# Second-order perturbation theory made rigorous with dressed annihilators: 4 electrons in 4 orbitals of adenine with its N7–H14 bond stretched to 2.10 Å

Adenine (C₅H₅N₅, SMILES Nc1ncnc2[nH]cnc12, with its heavy atoms numbered from the left), with its N7–H14 bond stretched from 1.01 to 2.10 Å. Bond lengths in Å: N5–C6 1.33; N7–C8 1.37; C2–C10, C6–C10 1.41. We keep 4 electrons in 4 localized RHF/6-31G orbitals, and freeze the other 66. Filled in the mean field: 1 = σ(N7–C8), 2 = π(C2–C10–C6). Empty: 3 = π*(N5–C6–C10), 4 = σ*(N7–C8).

H = Σ h_pq E_pq + ½ Σ (pq|rs) (E_pq E_rs − δ_qr E_ps), where E_pq = a†_p↑ a_q↑ + a†_p↓ a_q↓. It is defined by these rounded integrals, in units of 5 millihartree, with h_pq = h_qp and (pq|rs) = (qp|rs) = (rs|pq). Any others are zero.
h11 = −438, h22 = −264, h33 = −190, h44 = −200, h14 = −10
(11|11) = 152, (11|22) = 48, (11|33) = 61, (11|44) = 137, (22|22) = 82, (22|33) = 72, (22|44) = 47, (33|33) = 89, (33|44) = 59, (44|44) = 135
(13|13) = 1, (14|14) = 33, (23|23) = 15, (34|34) = 1
(11|14) = 9, (11|23) = −4, (22|23) = 8, (33|14) = 8, (33|23) = −9, (44|14) = 2, (44|23) = −3
(13|34) = 1, (14|23) = −3

Proved bounds are rounded outwards, and the gaps between them come from the printed numbers. Means, estimates and other approximate numbers below are rounded one at a time, so a list of them can miss its exact total in the last digit, and one that shows as zero may just be small.

The aim is to bound the lowest energy E of 4 electrons from below. The plan, which follows Hastings, is to square operators that annihilate the ground state to first order in the repulsion. Write E12 for E_pq with p = 1 and q = 2, n1 = E11, T12 = E12 + E21, a1 = a_1↑ and |A|² = A†A.

## Normal order about the mean field

The mean-field determinant Φ = |2200⟩ has the energy −978, which is worked out below. Let i and j run over its filled orbitals and a and b over its empty ones, and count holes and excited electrons by x1 = 2 − n1, x2 = 2 − n2, x3 = n3 and x4 = n4. Then
H = −978 + F + V + V† + W,
where V = ½ Σ (ia|jb) E_ai E_bj excites two electrons:
V = 0.5 E31² + 16.5 E41² − 3 E41E32 + 7.5 E32²
W is the rest of the repulsion, written with operators X_pq (p ≤ q) that give zero on Φ: the de-excitations E_ia, the T_ij and T_ab, and δn_p, which is n_p less its value in Φ. It is Σ (pq|rs) X_pq† X_rs, with a factor ½ on each term in which neither X is a de-excitation. That leaves a one-electron operator F. It is the Fock operator, measured from Φ,
190 x1 + 86 x2 + 60 x3 + 135 x4 − T14
less the self-repulsion that W gives to a single hole or excited electron, which is ½ Σ_k (ik|kj) or ½ Σ_c (ac|cb), summed over the orbitals on its own side:
F = 114 x1 + 45 x2 + 15 x3 + 67 x4 − T14

## A trial state

H is small enough to diagonalize numerically, so we use the ground state and its energy to choose a short trial state, allowing up to seven configurations and 26 determinants in all. For an upper bound, mix these configurations, where |2200⟩ means a†_1↑ a†_1↓ a†_2↑ a†_2↓ acting on the vacuum, and so on:
φ1 = |2200⟩
φ2 = |0202⟩
φ3 = |2020⟩
φ4 = |↑↑↓↓⟩ − |↑↓↑↓⟩ − |↓↑↓↑⟩ + |↓↓↑↑⟩
The determinant |2200⟩ has the energy −2·438 − 2·264 + 152 + 82 + 4·48 = −978. By the Slater–Condon rules, the lower triangle of ⟨φi|H + 978|φj⟩ is
φ1: 0
φ2: 33, 455
φ3: 15, 0, 205
φ4: −12, −12, −12, 1428
Take ψ = 100 φ1 − 7 φ2 − 7 φ3 + φ4. Then ⟨ψ|H + 978|ψ⟩ = −35496 and ⟨ψ|ψ⟩ = 10102, so E ≤ −978 − 35496/10102 ≤ −981.51.

For comparison, second-order perturbation theory lowers the energy by Σ (ia|jb)(2 (ia|jb) − (ib|ja))/(ε_a + ε_b − ε_i − ε_j). With the diagonal of the Fock matrix as ε, and one term for each set of orbitals, that is 1/500 + 36/471 + 1089/650 + 225/292 ≈ 2.52. It is an estimate, and not a bound in either direction.

## Dropping the rest of the repulsion

W gives zero on Φ, so dropping it costs nothing at first order. But it has to be nonnegative, and the factor ½, or the rounding of the integrals, can spoil that. Here |E13|² has the coefficient 1, T34² has 0.5 and each of their cross terms 1, whose square is more than the product. Add a little of some |X|², and pay for that out of F, using |E_ia|² ≤ x_i + x_a, δn_p² ≤ 2 x_p, and T_pq² ≤ 2 x_p + 2 x_q for two filled or two empty orbitals. Where W has some to spare, it can give to F instead, because an integer q has q² ≥ ±q. We tune these amounts numerically for the best bound, together with the weights of the squares in the next section.

Since the δn add up to zero, δn4 can be eliminated, and an exact Cholesky factorization of the coefficients then shows that
W + 0.3 δn2² + 4.9 δn3² + 0.5|E13|² + 1.7|E23|² + 0.3 T34² − 0.9 δn1² ≥ 0.
The terms after W are at most −0.4 x1 + 2.3 x2 + 12.6 x3 + 0.6 x4, which comes out of F.

## Dressing the annihilators

To first order the ground state is (1 − ½ Σ t_iajb E_ai E_bj) Φ, for some amplitudes t. To that order it is annihilated by a_a + θ_a and by a_i† + θ_i, where
θ_a = Σ t_iajb a_i E_bj (summed over i, j, b) and θ_i = −Σ t_iajb a_a† E_bj (summed over a, j, b).
Square each of these with a weight w_p, and add its partner w_p |θ_p†|², and the same for spin down. The squares contain w_p x_p, which comes out of F. Their cross terms add up to exactly V + V† if
t_iajb = (ia|jb)/(w_i + w_a + w_j + w_b).
What remains is the anticommutator w_p (θ†θ + θθ†), in which the partner has cancelled the terms with six fermion operators. To bound it, expand θ = Σ c_m m, where each m is a different product of three operators that create holes or excited electrons. Each m†m + mm† is at most 1. If m and m′ have no factor in common, m† anticommutes with m′. If they share one or two factors, their cross terms are at most ½ |c c′| or |c c′| times the number of holes and excited electrons in the spin orbitals that they don't share.

The constants add up to the second-order formula with w_a in place of ε_a and −w_i in place of ε_i, so the weights should be as large as F allows. Its coefficients of x, after paying for W, are (114.4, 42.7, 2.4, 66.4). There are as many holes as excited electrons, so a chemical potential can move any amount from one side to the other. Only the sums w_i + w_a matter, and the tightest limit is about w2 + w3 ≤ 45.1. It can be worth exceeding a limit, but then the leftover one-electron operator goes negative, and that is paid for below. To avoid that, some must also be kept back for the cross terms, and a term b T_pq between two filled or two empty orbitals needs the amounts kept back from them to have a product of about b² or more. We alternate between tuning and adjusting what is kept back for the cross terms, and stop after three adjustments. Tuning the weights numerically, together with the changes to W, gives
w1 = 93, w2 = 22, w3 = 22, w4 = 76
The second-order formula then gives 1/230 + 36/213 + 1089/338 + 225/88 ≈ 5.95.
With Σ for the sum over the two spins, and rounding up,
θ1 = −(1/230) a3†E31 − (33/338) a4†E41 + (3/213) a4†E32
93 Σ (θ1†θ1 + θ1θ1†) ≤ 1.86 + 0.14 x1 + 0.16 x2 + 0.2 x3 + 0.18 x4
θ2 = (3/213) a3†E41 − (15/88) a3†E32
22 Σ (θ2†θ2 + θ2θ2†) ≤ 1.3 + 0.06 x1 + 0.06 x2 + 0.06 x3 + 0.06 x4
θ3 = (1/230) a1E31 − (3/213) a2E41 + (15/88) a2E32
22 Σ (θ3†θ3 + θ3θ3†) ≤ 1.3 + 0.08 x1 + 0.08 x2 + 0.06 x3 + 0.06 x4
θ4 = (33/338) a1E41 − (3/213) a1E32
76 Σ (θ4†θ4 + θ4θ4†) ≤ 1.51 + 0.11 x1 + 0.12 x2 + 0.12 x3 + 0.11 x4

Subtracting all this leaves the one-electron operator
21.01 x1 + 20.28 x2 − 20.04 x3 − 10.01 x4 − T14
It is zero in Φ. Filling the lowest eigenvectors of its matrix, with their eigenvalues bounded in exact arithmetic, shows that it is never below −0.19. Hence
E ≥ −978 − 1.86 − 1.3 − 1.3 − 1.51 − 0.19 = −984.16

The lower bound is at most 2.65 below the upper bound. Evaluating each nonnegative part in ψ shows where that slack lies.

| part | slack |
| --- | --- |
| the squares of the dressed operators | 1.18 |
| their partners | 0.03 |
| the bounds on the anticommutators | 0.03 |
| the dropped W, and the bounds on the terms added to it | 1.10 |
| the leftover one-electron operator | 0.30 |
| rounding of the total and of the rows above | 0.01 |

We also tried keeping parts of |E14|² and |E23|² back from W and dressing them too, but that raised the bound by only about 0.05, so we stay with the simpler proof. For such a try we roughly estimate each de-excitation's gain, and take up to four, in the order of their orbitals, from those whose estimates are over 8% of the largest.

## Result

So −984.16 ≤ E ≤ −981.51 is proved for this Hamiltonian. The window is 2.65 wide (about 13 millihartree), against the 3.51 by which the upper bound lies below the mean-field determinant. Diagonalizing in floating point gives E ≈ −981.59, which isn't part of the proof.

# The same method for one C–S σ bond and one S–H σ bond of methanethiol with its H3–C–S–H6 dihedral at 30°

Methanethiol (CH₄S, SMILES CS), turned about its C–S bond so that the dihedral H3–C–S–H6 is 30° (from 61°). Bond lengths in Å: C–S 1.82; S–H6 1.33. We keep 4 electrons in 4 localized RHF/6-31G* orbitals, and freeze the other 22. Filled in the mean field: 1 = σ(S–H6), 2 = σ(C–S). Empty: 3 = σ*(C–S), 4 = σ*(S–H6).

H = Σ h_pq E_pq + ½ Σ (pq|rs) (E_pq E_rs − δ_qr E_ps), where E_pq = a†_p↑ a_q↑ + a†_p↓ a_q↓. It is defined by these rounded integrals, in units of 10 millihartree, with h_pq = h_qp and (pq|rs) = (qp|rs) = (rs|pq). Any others are zero.
h11 = −203, h22 = −199, h33 = −124, h44 = −125, h12 = −14, h13 = 6, h14 = −7, h23 = 9, h24 = −6, h34 = 2
(11|11) = 64, (11|22) = 35, (11|33) = 34, (11|44) = 55, (22|22) = 61, (22|33) = 52, (22|44) = 35, (33|33) = 50, (33|44) = 33, (44|44) = 53
(12|12) = 1, (13|13) = 1, (14|14) = 13, (23|23) = 13, (24|24) = 1, (34|34) = 2
(11|12) = 2, (11|13) = −1, (11|14) = −4, (11|23) = −7, (11|24) = 3, (11|34) = −2, (22|12) = 2, (22|13) = −3, (22|14) = 6, (22|23) = 3, (22|24) = 1, (22|34) = −1, (33|12) = 1, (33|13) = −2, (33|14) = 6, (33|23) = 4, (33|34) = −1, (44|12) = 1, (44|14) = −5, (44|23) = −7, (44|24) = 2, (44|34) = −1
(12|13) = −1, (12|14) = 1, (12|23) = −1, (12|24) = 1, (12|34) = −1, (13|14) = −1, (13|24) = −1, (13|34) = 1, (14|23) = −2, (14|24) = −1, (14|34) = 1, (23|24) = −1, (23|34) = −1, (24|34) = −1

The aim is to bound the lowest energy E of 4 electrons from below.

## Normal order about the mean field

The mean-field determinant Φ = |2200⟩ has the energy −541, which is worked out below. Let i and j run over its filled orbitals and a and b over its empty ones, and count holes and excited electrons by x1 = 2 − n1, x2 = 2 − n2, x3 = n3 and x4 = n4. Then
H = −541 + F + V + V† + W,
where V = ½ Σ (ia|jb) E_ai E_bj excites two electrons:
V = 0.5 E31² − E31E41 − E31E42 + 6.5 E41² − 2 E41E32 − E41E42 + 6.5 E32² − E32E42 + 0.5 E42²
W is the rest of the repulsion, written with operators X_pq (p ≤ q) that give zero on Φ: the de-excitations E_ia, the T_ij and T_ab, and δn_p, which is n_p less its value in Φ. That leaves a one-electron operator F. It is the Fock operator, measured from Φ,
70 x1 + 69 x2 + 34 x3 + 41 x4 − 10 T12 − T23 − 2 T34
less the self-repulsion that W gives to a single hole or excited electron, which is ½ Σ_k (ik|kj) or ½ Σ_c (ac|cb), summed over the orbitals on its own side:
F = 37.5 x1 + 38 x2 + 8 x3 + 13.5 x4 − 8 T12 − T23 − T34

## A trial state

H is small enough to diagonalize numerically, so we use the ground state and its energy to choose a short trial state, allowing up to seven configurations and 26 determinants in all. For an upper bound, mix these configurations, where |↑↓02⟩ means a†_1↑ a†_2↓ a†_4↑ a†_4↓ acting on the vacuum, and so on:
φ1 = |2200⟩
φ2 = |2020⟩
φ3 = |0202⟩
φ4 = |↑↓↑↓⟩ − |↑↓↓↑⟩ − |↓↑↑↓⟩ + |↓↑↓↑⟩
φ5 = |↑↓02⟩ − |↓↑02⟩
φ6 = |2↑↓0⟩ − |2↓↑0⟩
φ7 = |0022⟩
The determinant |2200⟩ has the energy −2·203 − 2·199 + 64 + 61 + 4·35 − 2·1 = −541. By the Slater–Condon rules, the lower triangle of ⟨φi|H + 541|φj⟩ is
φ1: 0
φ2: 13, 135
φ3: 13, 0, 145
φ4: 6, 0, 0, 492
φ5: 2, 0, −18, −4, 288
φ6: −2, 0, 0, 0, −2, 154
φ7: 0, 13, 13, 6, 0, 0, 274
Take ψ = 100 φ1 − 10 φ2 − 9 φ3 − φ4 − φ5 + φ6 + φ7. Then ⟨ψ|H + 541|ψ⟩ = −25781 and ⟨ψ|ψ⟩ = 10190, so E ≤ −541 − 25781/10190 ≤ −543.53.

For comparison, second-order perturbation theory lowers the energy by Σ (ia|jb)(2 (ia|jb) − (ib|ja))/(ε_a + ε_b − ε_i − ε_j). With the diagonal of the Fock matrix as ε, and one term for each set of orbitals, that is 1/208 + 2/215 + 12/214 + 169/222 + 2/221 + 169/206 + 2/213 + 1/220 ≈ 1.67.

## Dropping the rest of the repulsion

W gives zero on Φ, so dropping it costs nothing at first order. But it has to be nonnegative, and the factor ½, or the rounding of the integrals, can spoil that. Here T12² has the coefficient 0.5, |E13|² has 1 and each of their cross terms −1, whose square is more than the product. Add a little of some |X|², and pay for that out of F, using |E_ia|² ≤ x_i + x_a, δn_p² ≤ 2 x_p, and T_pq² ≤ 2 x_p + 2 x_q for two filled or two empty orbitals. Where W has some to spare, it can give to F instead, because an integer q has q² ≥ ±q.

Since the δn add up to zero, δn4 can be eliminated, and an exact Cholesky factorization of the coefficients then shows that
W + δn3² + 2.4 δn4² + 0.2 T12² + 2.3|E13|² + |E14|² + 0.5|E23|² + 1.5|E24|² + 0.1 T34² − 3.7 δn1² − 2.4 δn2² ≥ 0.
The terms after W are at most 5 x3 + 7.5 x4, which comes out of F.

## Dressing the annihilators

The constants add up to the second-order formula with w_a in place of ε_a and −w_i in place of ε_i, so the weights should be as large as F allows. Its coefficients of x, after paying for W, are (37.5, 38, 3, 6). Only the sums w_i + w_a matter, and the tightest limit is about w1 + w3 ≤ 40.5. It can be worth exceeding a limit, but then the leftover one-electron operator goes negative, and that is paid for below. Tuning the weights numerically, together with the changes to W, gives
w1 = 13, w2 = 13, w3 = 13, w4 = 19
The second-order formula then gives 1/52 + 2/58 + 12/58 + 169/64 + 2/64 + 169/52 + 2/58 + 1/64 ≈ 6.23.
With Σ for the sum over the two spins, and rounding up,
θ1 = −(1/52) a3†E31 + (1/58) a3†E41 + (1/58) a3†E42 + (1/58) a4†E31 − (13/64) a4†E41 + (2/58) a4†E32 + (1/64) a4†E42
13 Σ (θ1†θ1 + θ1θ1†) ≤ 1.16 + 0.16 x1 + 0.18 x2 + 0.29 x3 + 0.29 x4
θ2 = (2/58) a3†E41 − (13/52) a3†E32 + (1/58) a3†E42 + (1/58) a4†E31 + (1/64) a4†E41 + (1/58) a4†E32 − (1/64) a4†E42
13 Σ (θ2†θ2 + θ2θ2†) ≤ 1.7 + 0.16 x1 + 0.15 x2 + 0.33 x3 + 0.33 x4
θ3 = (1/52) a1E31 − (1/58) a1E41 − (1/58) a1E42 − (2/58) a2E41 + (13/52) a2E32 − (1/58) a2E42
13 Σ (θ3†θ3 + θ3θ3†) ≤ 1.7 + 0.23 x1 + 0.23 x2 + 0.19 x3 + 0.21 x4
θ4 = −(1/58) a1E31 + (13/64) a1E41 − (2/58) a1E32 − (1/64) a1E42 − (1/58) a2E31 − (1/64) a2E41 − (1/58) a2E32 + (1/64) a2E42
19 Σ (θ4†θ4 + θ4θ4†) ≤ 1.69 + 0.42 x1 + 0.43 x2 + 0.28 x3 + 0.25 x4

Subtracting all this leaves the one-electron operator
23.53 x1 + 24.01 x2 − 11.09 x3 − 14.08 x4 − 8 T12 − T23 − T34
It is zero in Φ. Filling the lowest eigenvectors of its matrix, with their eigenvalues bounded in exact arithmetic, shows that it is never below −0.28. Hence
E ≥ −541 − 1.16 − 1.7 − 1.7 − 1.69 − 0.28 = −547.53

The lower bound is at most 4.00 below the upper bound.

| part | slack |
| --- | --- |
| the squares of the dressed operators | 2.19 |
| their partners | 0.06 |
| the bounds on the anticommutators | 0.10 |
| the dropped W, and the bounds on the terms added to it | 1.02 |
| the leftover one-electron operator | 0.64 |
| rounding of the total and of the rows above | −0.01 |

We also tried keeping parts of |E14|² and |E23|² back from W and dressing them too, but tuning showed that little or nothing is worth keeping, so we stay with the simpler proof.

## Result

So −547.53 ≤ E ≤ −543.53 is proved for this Hamiltonian. The window is 4.00 wide (about 40 millihartree), against the 2.53 by which the upper bound lies below the mean-field determinant. Diagonalizing in floating point gives E ≈ −543.58, which isn't part of the proof.

# The same method for two C–H σ bonds of trimethylborane with its C4–H11, C4–H12 and C4–H13 bonds stretched to 1.25 Å

Trimethylborane (C₃H₉B, SMILES CB(C)C, with its heavy atoms numbered from the left), with its C4–H11, C4–H12 and C4–H13 bonds stretched from 1.09 to 1.25 Å. We keep 4 electrons in 4 localized RHF/cc-pVDZ orbitals, and freeze the other 28. Filled in the mean field: 1 = σ(C4–H12), 2 = σ(C4–H13). Empty: 3 = σ*(C4–H12), 4 = σ*(C4–H13).

H = Σ h_pq E_pq + ½ Σ (pq|rs) (E_pq E_rs − δ_qr E_ps), where E_pq = a†_p↑ a_q↑ + a†_p↓ a_q↓. It is defined by these rounded integrals, in units of 5 millihartree, with h_pq = h_qp and (pq|rs) = (qp|rs) = (rs|pq). Any others are zero.
h11 = −387, h22 = −387, h33 = −259, h44 = −259, h12 = −25, h13 = −32, h14 = −10, h23 = −10, h24 = −32, h34 = −7
(11|11) = 124, (11|22) = 74, (11|33) = 118, (11|44) = 78, (22|22) = 124, (22|33) = 78, (22|44) = 118, (33|33) = 121, (33|44) = 82, (44|44) = 121
(12|12) = 3, (13|13) = 31, (14|14) = 4, (23|23) = 4, (24|24) = 31, (34|34) = 4
(11|12) = 4, (11|13) = −1, (11|14) = 2, (11|23) = 5, (11|24) = 18, (11|34) = 2, (22|12) = 4, (22|13) = 18, (22|14) = 5, (22|23) = 2, (22|24) = −1, (22|34) = 2, (33|12) = 3, (33|14) = 1, (33|23) = 4, (33|24) = 20, (33|34) = 1, (44|12) = 3, (44|13) = 20, (44|14) = 4, (44|23) = 1, (44|34) = 1
(12|13) = 1, (12|14) = 3, (12|23) = 3, (12|24) = 1, (12|34) = 3, (13|14) = 1, (13|24) = 8, (13|34) = −1, (14|23) = 3, (14|34) = 3, (23|24) = 1, (23|34) = 3, (24|34) = −1

The aim is to bound the lowest energy E of 4 electrons from below.

## Normal order about the mean field

The mean-field determinant Φ = |2200⟩ has the energy −1010, which is worked out below. Let i and j run over its filled orbitals and a and b over its empty ones, and count holes and excited electrons by x1 = 2 − n1, x2 = 2 − n2, x3 = n3 and x4 = n4. Then
H = −1010 + F + V + V† + W,
where V = ½ Σ (ia|jb) E_ai E_bj excites two electrons:
V = 15.5 E31² + E31E41 + 8 E31E42 + 2 E41² + 3 E41E32 + 2 E32² + E32E42 + 15.5 E42²
W is the rest of the repulsion, written with operators X_pq (p ≤ q) that give zero on Φ: the de-excitations E_ia, the T_ij and T_ab, and δn_p, which is n_p less its value in Φ. That leaves a one-electron operator F. It is the Fock operator, measured from Φ,
118 x1 + 118 x2 + 98 x3 + 98 x4 − 17 T12 + T14 + T23 − T34
less the self-repulsion that W gives to a single hole or excited electron, which is ½ Σ_k (ik|kj) or ½ Σ_c (ac|cb), summed over the orbitals on its own side:
F = 54.5 x1 + 54.5 x2 + 35.5 x3 + 35.5 x4 − 13 T12 + T14 + T23 − 2 T34

## A trial state

H is small enough to diagonalize numerically, so we use the ground state and its energy to choose a short trial state, allowing up to seven configurations and 26 determinants in all. For an upper bound, mix these configurations, where |↑↓02⟩ means a†_1↑ a†_2↓ a†_4↑ a†_4↓ acting on the vacuum, and so on:
φ1 = |2200⟩
φ2 = |2002⟩ + |0220⟩
φ3 = |↑↑↓↓⟩ + |↑↓↑↓⟩ − 2|↑↓↓↑⟩ − 2|↓↑↑↓⟩ + |↓↑↓↑⟩ + |↓↓↑↑⟩
φ4 = |0022⟩
φ5 = |2020⟩ + |0202⟩
φ6 = |↑↓20⟩ − |↓↑20⟩ + |↑↓02⟩ − |↓↑02⟩
The determinant |2200⟩ has the energy −2·387 − 2·387 + 124 + 124 + 4·74 − 2·3 = −1010. By the Slater–Condon rules, the lower triangle of ⟨φi|H + 1010|φj⟩ is
φ1: 0
φ2: 62, 534
φ3: −48, −60, 3510
φ4: 0, 62, −48, 536
φ5: 8, 14, 36, 8, 746
φ6: 0, −60, −36, 0, −60, 1108
Take ψ = 200 φ1 − 23 φ2 + 2 φ3 + 3 φ4 − 2 φ5 − φ6. Then ⟨ψ|H + 1010|ψ⟩ = −315322 and ⟨ψ|ψ⟩ = 41127, so E ≤ −1010 − 315322/41127 ≤ −1017.66.

For comparison, second-order perturbation theory lowers the energy by Σ (ia|jb)(2 (ia|jb) − (ib|ja))/(ε_a + ε_b − ε_i − ε_j). With the diagonal of the Fock matrix as ε, and one term for each set of orbitals, that is 961/432 + 2/432 + 196/432 + 16/432 + 16/432 + 2/432 + 961/432 ≈ 4.99.

## Dropping the rest of the repulsion

W gives zero on Φ, so dropping it costs nothing at first order. But it has to be nonnegative, and the factor ½, or the rounding of the integrals, can spoil that. Here T12² has the coefficient 1.5, |E14|² has 4 and each of their cross terms 3, whose square is more than the product. Add a little of some |X|², and pay for that out of F, using |E_ia|² ≤ x_i + x_a, δn_p² ≤ 2 x_p, and T_pq² ≤ 2 x_p + 2 x_q for two filled or two empty orbitals. Where W has some to spare, it can give to F instead, because an integer q has q² ≥ ±q.

Since the δn add up to zero, δn4 can be eliminated, and an exact Cholesky factorization of the coefficients then shows that
W + 0.2 δn3² + 0.2 δn4² + 0.7 T12² + 3|E14|² + 3|E23|² + 0.4 T34² − 3.3 δn1² − 3.3 δn2² ≥ 0.
The terms after W are at most 1.1 x1 + 1.1 x2 + 4.2 x3 + 4.2 x4, which comes out of F.

## Dressing the annihilators

The constants add up to the second-order formula with w_a in place of ε_a and −w_i in place of ε_i, so the weights should be as large as F allows. Its coefficients of x, after paying for W, are (53.4, 53.4, 31.3, 31.3). Only the sums w_i + w_a matter, and the tightest limit is about w1 + w3 ≤ 84.7. It can be worth exceeding a limit, but then the leftover one-electron operator goes negative, and that is paid for below. Tuning the weights numerically, together with the changes to W, gives
w1 = 31, w2 = 31, w3 = 31, w4 = 31
The second-order formula then gives 961/124 + 2/124 + 196/124 + 16/124 + 16/124 + 2/124 + 961/124 ≈ 17.37.
With Σ for the sum over the two spins, and rounding up,
θ1 = −(31/124) a3†E31 − (1/124) a3†E41 − (8/124) a3†E42 − (1/124) a4†E31 − (4/124) a4†E41 − (3/124) a4†E32
31 Σ (θ1†θ1 + θ1θ1†) ≤ 4.35 + 0.6 x1 + 0.71 x2 + 1.05 x3 + 1.1 x4
θ2 = −(3/124) a3†E41 − (4/124) a3†E32 − (1/124) a3†E42 − (8/124) a4†E31 − (1/124) a4†E32 − (31/124) a4†E42
31 Σ (θ2†θ2 + θ2θ2†) ≤ 4.35 + 0.71 x1 + 0.6 x2 + 1.1 x3 + 1.05 x4
θ3 = (31/124) a1E31 + (1/124) a1E41 + (8/124) a1E42 + (3/124) a2E41 + (4/124) a2E32 + (1/124) a2E42
31 Σ (θ3†θ3 + θ3θ3†) ≤ 4.35 + 0.95 x1 + x2 + 0.64 x3 + 0.77 x4
θ4 = (1/124) a1E31 + (4/124) a1E41 + (3/124) a1E32 + (8/124) a2E31 + (1/124) a2E32 + (31/124) a2E42
31 Σ (θ4†θ4 + θ4θ4†) ≤ 4.35 + x1 + 0.95 x2 + 0.77 x3 + 0.64 x4

Subtracting all this leaves the one-electron operator
19.14 x1 + 19.14 x2 − 3.26 x3 − 3.26 x4 − 13 T12 + T14 + T23 − 2 T34
It is zero in Φ. Filling the lowest eigenvectors of its matrix, with their eigenvalues bounded in exact arithmetic, shows that it is never below −0.47. Hence
E ≥ −1010 − 4.35 − 4.35 − 4.35 − 4.35 − 0.47 = −1027.87

The lower bound is at most 10.21 below the upper bound.

| part | slack |
| --- | --- |
| the squares of the dressed operators | 5.37 |
| their partners | 0.24 |
| the bounds on the anticommutators | 0.41 |
| the dropped W, and the bounds on the terms added to it | 2.90 |
| the leftover one-electron operator | 1.29 |

We also tried keeping parts of |E13|² and |E24|² back from W and dressing them too, but that raised the bound by only about 0.57, so we stay with the simpler proof.

## Result

So −1027.87 ≤ E ≤ −1017.66 is proved for this Hamiltonian. The window is 10.21 wide (about 51 millihartree), against the 7.66 by which the upper bound lies below the mean-field determinant. Diagonalizing in floating point gives E ≈ −1017.75, which isn't part of the proof.